Heat-bath dynamics of the paths of a 3-state Markov chain

A doubly infinite sequence of the letters a, b, c is a stationary Markov chain, whose transition matrix is [[2,3,0], [4,0,1], [4,1,0]]/5. At rate 1 each site is redrawn given all the others. Bound the generator's gap Δ in equilibrium.

All bounds are rounded outwards (lower ones down, upper ones up). The percentage width comes from the printed bounds, as does the percentage after “at least”, which is rounded down.

Minus the generator is H = Σhᵢ, with projectors hᵢ = 1 − (conditional average over site i). In each context, with a dot for that site, the odds of a:b:c are
1:3:0 in a·a
2:0:1 in b·a
12:0:1 in b·b
2:1:0 in c·a
Elsewhere its value is forced.
The moves connect all fillings of 3 or more sites, so only constants are invariant.

On 2 free sites (in parentheses) between fixed ones, the slowest blocks of H are
a(aa,ab,ba,bc)a: [[18,−9,−9,0], [−3,3,0,0], [−3,0,7,−4], [0,0,−8,8]]/12, characteristic polynomial x(x − 1)(48x² − 96x + 17), eigenvalues 0, (12 − √93)/12, 1, (12 + √93)/12
a(aa,ba,bc)b: [[39,−39,0], [−13,17,−4], [0,−48,48]]/52, characteristic polynomial x(52x² − 104x + 51), eigenvalues 0, (26 − √13)/26, (26 + √13)/26
b(aa,ab,ca,cb)a: [[169,−117,−52,0], [−39,51,0,−12], [−104,0,156,−52], [0,−144,−104,248]]/156, characteristic polynomial x(x − 2)(234x² − 468x + 209), eigenvalues 0, (78 − 5√26)/78, (78 + 5√26)/78, 2
c(aa,ab,ba,bc)a: [[13,−9,−4,0], [−3,3,0,0], [−8,0,12,−4], [0,0,−8,8]]/12, characteristic polynomial x(x − 1)(36x² − 72x + 19), eigenvalues 0, (6 − √17)/6, 1, (6 + √17)/6
c(aa,ba,bc)b: [[13,−13,0], [−26,29,−3], [0,−36,36]]/39, characteristic polynomial x(39x² − 78x + 37), eigenvalues 0, (39 − √78)/39, (39 + √78)/39

The transfer matrix on a, b, c is [[2,3,0], [4,0,1], [4,1,0]]/5. From (5x + 2)(5x + 1)(x − 1) = 0 its top eigenvalue is 1, with left vector (8, 5, 1) and right (1, 1, 1). So P(aa) = 8/35, P(ab) = 12/35, P(ba) = 2/7, P(bc) = 1/14, P(ca) = 2/35, P(cb) = 1/70.

Upper bounds. A test function Σₓe^(ikx)uₓ gives Δ ≤ f/S, its Dirichlet form over its variance, per site. Below, [w] is 1 where the string w occurs and 0 elsewhere. For u = [b] at k = π, f sums probability × rate × |change|² over one direction of each move that contributes: a(b→a)a 48/175 × 1/4 × 1; c(b→a)a 2/175 × 2/3 × 1. S is the Fourier sum of the covariances at all distances, and both come from unrounded values. The best few distinct bounds from each length of string, with k the best multiple of π/2 or π/3 for each u:
u | mean | covariance at distance 0, 1, … | k | S | f | Δ ≤
[a] | 4/7 | 12/49, −24/245, 48/1225 | π | 4/7 | 58/455 | 29/130
[b] | 5/14 | 45/196, −25/196, 57/980 | π | 115/168 | 8/105 | 64/575
[a] − [b] | 3/14 | 173/196, −437/980, 193/980 | π | 137/56 | 162/455 | 0.146
[b] − [c] | 2/7 | 17/49, −41/245, 89/1225 | π | 13/14 | 58/455 | 116/845
[ab] | 12/35 | 276/1225, −144/1225, 288/6125 | π | 108/175 | 186/2275 | 31/234
[ba] | 2/7 | 10/49, −4/49, 68/1225 | π | 4/7 | 58/455 | 29/130
[aba] | 48/175 | 0.199, −0.0752, 0.0564 | π | 336/625 | 0.1486 | 0.277
[bab] | 6/35 | 174/1225, −36/1225, 324/6125 | π | 72/175 | 1528/11375 | 191/585
Optimizing u on 2, 3, 4, 5, 6 sites (3, 6, 12, 24, 48 parameters, 0.07 s) gives Δ ≤ 0.106, 0.08286, 0.08230, 0.08223, 0.08221 at k = π.

Lower bounds. Let εₘ be the least nonzero level of m consecutive terms with the worst fixed boundary. Terms more than 1 apart commute, so their products are ≥ 0, and ‖h‖ ≤ 1. Squaring the block and adding its translates, as Knabe did, then gives Δ ≥ (mεₘ − 1)/(m − 1), which no length below makes positive. Gosset and Mozgunov's weights j(m + 1 − j) on the terms give (75/77)(ε₈ − 1/15) at m = 8. More flexibly, a semidefinite program makes Σᵢⱼhᵢhⱼ/(m − |i − j|) − γΣhᵢ/m + Y⊗1 − 1⊗Y ≥ 0 on the block, where Y acts on the excited states of m − 1 terms, within each class of strings that they connect. Over all translates Y cancels and only distant products are missing, so H² ≥ γH and Δ ≥ γ.
m | largest matrix | εₘ ≥ | that boundary | Gosset–Mozgunov | unknowns in Y | γ | seconds
2 | 4 | 0.1963 | a…a | none | 4 | fails (≈ −0.55) | 0.02
3 | 8 | 0.1257 | a…a | none | 26 | fails (≈ −0.0088) | 0.04
4 | 16 | 0.1205 | a…a | none | 126 | 0.0748 | 0.1
5 | 32 | 0.1057 | a…a | none | 550 | 0.0810 | 0.3
6 | 64 | 0.1014 | a…a | none | 2294 | 0.08206 | 4
7 | 128 | 0.0964 | a…a | 0.0130 | – | not run | 0.04
8 | 256 | 0.0939 | a…a | 0.0265 | – | not run | 0.2

What mattered at m = 5. Each version of that inequality is limited by a worst block state (uncertified), whose products at distance 0, 1, … add up to about the best γ, in units of its energy. With Y = 0 it has 10, 26, 22, 29, 13% of its energy on successive terms, whereas Y forces equal shares.
version | % of its energy in the leading contexts | products by distance | γ
Y = 0 | a·a: 92, b·a: 6, c·a: 2, the rest: <1 | 1.000, −1.229, 0.158, 0.002, ≈0 | none
no products beyond distance 1 | a·a: 93, b·a: 4, c·a: 2, b·b: 1 | 1.000, −1.147 | none
full | a·a: 93, b·a: 4, c·a: 3, the rest: <1 | 1.0000, −1.0540, 0.1319, 0.0029, 0.0003 | 0.0810

So 0.08206 ≤ Δ ≤ 0.08221, a width of 0.18% of the upper bound. The level ε₈ exceeds Δ by at least 14%.